Sobolev-type inequalities for a quartic potential on the line

(a) A particle on the line has H = −d²/dx² + V with V = x⁴/4 + |x|³ + |x|/4 (ħ²/2m = 1). E₀ is its lowest energy. Bound E₀ from below by integrals over the classically allowed region.
(b) As in (a), with V = x⁴/4 + |x|³ + |x|/2.
(c) As in (a), with V = x⁴/4 + |x|³ + 4|x|.

Bounds are rounded outwards (lower ones down, upper ones up), and integrals are rounded up. Gaps and percentages come from the rounded numbers as printed.

(a) The ground state has no node, so work among even states. By symmetry all formulas are written for x > 0.

On the line, a well −v binds with energy at most κ², where κ^(2p − 1) = Cₚ∫vᵖ, C₁ = 1/2, C₂ = 3/16 and C₃ = 5/36 (Keller's sharp form of Sobolev's inequality). V increases, so with μ = V(R) it is at least μ − v, where v = μ − V on |x| < R and 0 elsewhere.

With x = Rs, μ − V = a(1 − s⁴) + b(1 − s³) + k(1 − s), where a = R⁴/4, b = R³ and k = R/4. With Iₚ = ∫vᵖ over (0, R), E₀ ≥ μ − (2CₚIₚ)^(2/(2p − 1)).

I₁ = R(4a/5 + 3b/4 + k/2) = R⁵/5 + 3R⁴/4 + R²/8. At R = 0.9, with each term rounded up, that is at most 0.1181 + 0.4921 + 0.1013 = 0.7115, so E₀ ≥ (1/4)·0.9⁴ + 0.9³ + (1/4)·0.9 − (0.7115)² > 0.611.

I₂ = R(32a²/45 + 27ab/20 + 14ak/15 + 9b²/14 + 9bk/10 + k²/3) = 2R⁹/45 + 27R⁸/80 + 9R⁷/14 + 7R⁶/120 + 9R⁵/40 + R³/48. At R = 1.3, with each term rounded up, that is at most 0.472 + 2.754 + 4.034 + 0.282 + 0.836 + 0.046 = 8.424, so E₀ ≥ (1/4)·1.3⁴ + 1.3³ + (1/4)·1.3 − ((3/8)·8.424)^(2/3) > 1.083.

I₃ = R(128a³/195 + 113a²b/60 + 4a²k/3 + 2781ab²/1540 + 31abk/12 + 34ak²/35 + 81b³/140 + 351b²k/280 + 19bk²/20 + k³/4) = 2R¹³/195 + 113R¹²/960 + 2781R¹¹/6160 + 1007R¹⁰/1680 + 31R⁹/192 + 351R⁸/1120 + 17R⁷/1120 + 19R⁶/320 + R⁴/256. At R = 1.5, with each term rounded up, that is at most 2 + 15.3 + 39.1 + 34.6 + 6.3 + 8.1 + 0.3 + 0.7 + 0.1 = 106.5, so E₀ ≥ (1/4)·1.5⁴ + 1.5³ + (1/4)·1.5 − ((5/18)·106.5)^(2/5) > 1.139.

Upper bound. The mean energy of any trial state is at least E₀. The state ψ = e^(−a²x²/2) has ⟨xⁿ⁺²⟩/⟨xⁿ⟩ = (n + 1)/(2a²) and ⟨x⟩ = 1/(√π·a), and kinetic energy a²/2. So ⟨H⟩ = a²/2 + 3/(16a⁴) + 1/(√π·a³) + 1/(4√π·a), which has a minimum near a = 1.20, and a = 6/5 gives E₀ ≤ 18/25 + 625/6912 + 125/(216√π) + 5/(24√π) < 1.255.

So 1.139 ≤ E₀ ≤ 1.255, a gap of 9.3% of the zero-point energy. Numerically (uncertified) E₀ ≈ 1.2472. On the same scale the lower bounds 0.611, 1.083 and 1.139 miss it by 51%, 13% and 8.7%, and the upper by 0.63%.

(b) With x = Rs, μ − V = a(1 − s⁴) + b(1 − s³) + k(1 − s), where a = R⁴/4, b = R³ and k = R/2.

I₁ = R(4a/5 + 3b/4 + k/2) = R⁵/5 + 3R⁴/4 + R²/4. At R = 0.8, with each term rounded up, that is at most 0.0656 + 0.3072 + 0.16 = 0.5328, so E₀ ≥ (1/4)·0.8⁴ + 0.8³ + (1/2)·0.8 − (0.5328)² > 0.730.

I₂ = R(32a²/45 + 27ab/20 + 14ak/15 + 9b²/14 + 9bk/10 + k²/3) = 2R⁹/45 + 27R⁸/80 + 9R⁷/14 + 7R⁶/60 + 9R⁵/20 + R³/12. At R = 1.2, with each term rounded up, that is at most 0.23 + 1.452 + 2.304 + 0.349 + 1.12 + 0.144 = 5.599, so E₀ ≥ (1/4)·1.2⁴ + 1.2³ + (1/2)·1.2 − ((3/8)·5.599)^(2/3) > 1.206.

I₃ = R(128a³/195 + 113a²b/60 + 4a²k/3 + 2781ab²/1540 + 31abk/12 + 34ak²/35 + 81b³/140 + 351b²k/280 + 19bk²/20 + k³/4) = 2R¹³/195 + 113R¹²/960 + 2781R¹¹/6160 + 521R¹⁰/840 + 31R⁹/96 + 351R⁸/560 + 17R⁷/280 + 19R⁶/80 + R⁴/32. At R = 1.4, with each term rounded up, that is at most 0.82 + 6.68 + 18.29 + 17.95 + 6.68 + 9.26 + 0.65 + 1.79 + 0.13 = 62.25, so E₀ ≥ (1/4)·1.4⁴ + 1.4³ + (1/2)·1.4 − ((5/18)·62.25)^(2/5) > 1.277.

Upper bound. The state ψ = e^(−a²x²/2) has ⟨xⁿ⁺²⟩/⟨xⁿ⟩ = (n + 1)/(2a²) and ⟨x⟩ = 1/(√π·a), and kinetic energy a²/2. So ⟨H⟩ = a²/2 + 3/(16a⁴) + 1/(√π·a³) + 1/(2√π·a), which has a minimum near a = 1.22, and a = 5/4 gives E₀ ≤ 25/32 + 48/625 + 64/(125√π) + 2/(5√π) < 1.373.

So 1.277 ≤ E₀ ≤ 1.373, a gap of 7.0% of the zero-point energy. Numerically (uncertified) E₀ ≈ 1.3654. On the same scale the lower bounds 0.730, 1.206 and 1.277 miss it by 47%, 12% and 6.5%, and the upper by 0.56%.

(c) With x = Rs, μ − V = a(1 − s⁴) + b(1 − s³) + k(1 − s), where a = R⁴/4, b = R³ and k = 4R.

I₁ = R(4a/5 + 3b/4 + k/2) = R⁵/5 + 3R⁴/4 + 2R². At R = 0.6, with each term rounded up, that is at most 0.0156 + 0.0972 + 0.72 = 0.8328, so E₀ ≥ (1/4)·0.6⁴ + 0.6³ + 4·0.6 − (0.8328)² > 1.954.

I₂ = R(32a²/45 + 27ab/20 + 14ak/15 + 9b²/14 + 9bk/10 + k²/3) = 2R⁹/45 + 27R⁸/80 + 9R⁷/14 + 14R⁶/15 + 18R⁵/5 + 16R³/3. At R = 1, with each term rounded up, that is at most 0.05 + 0.34 + 0.65 + 0.94 + 3.6 + 5.34 = 10.92, so E₀ ≥ 1/4 + 1 + 4 − ((3/8)·10.92)^(2/3) > 2.690.

I₃ = R(128a³/195 + 113a²b/60 + 4a²k/3 + 2781ab²/1540 + 31abk/12 + 34ak²/35 + 81b³/140 + 351b²k/280 + 19bk²/20 + k³/4) = 2R¹³/195 + 113R¹²/960 + 2781R¹¹/6160 + 383R¹⁰/420 + 31R⁹/12 + 351R⁸/70 + 136R⁷/35 + 76R⁶/5 + 16R⁴. At R = 1.3, with each term rounded up, that is at most 0.4 + 2.8 + 8.1 + 12.6 + 27.4 + 41 + 24.4 + 73.4 + 45.7 = 235.8, so E₀ ≥ (1/4)·1.3⁴ + 1.3³ + 4·1.3 − ((5/18)·235.8)^(2/5) > 2.783.

Upper bound. The state ψ = e^(−a²x²/2) has ⟨xⁿ⁺²⟩/⟨xⁿ⟩ = (n + 1)/(2a²) and ⟨x⟩ = 1/(√π·a), and kinetic energy a²/2. So ⟨H⟩ = a²/2 + 3/(16a⁴) + 1/(√π·a³) + 4/(√π·a), which has a minimum near a = 1.48, and a = 3/2 gives E₀ ≤ 9/8 + 1/27 + 8/(27√π) + 8/(3√π) < 2.834.

So 2.783 ≤ E₀ ≤ 2.834, a gap of 1.8% of the zero-point energy. Numerically (uncertified) E₀ ≈ 2.8304. On the same scale the lower bounds 1.954, 2.690 and 2.783 miss it by 31%, 5.0% and 1.7%, and the upper by 0.13%.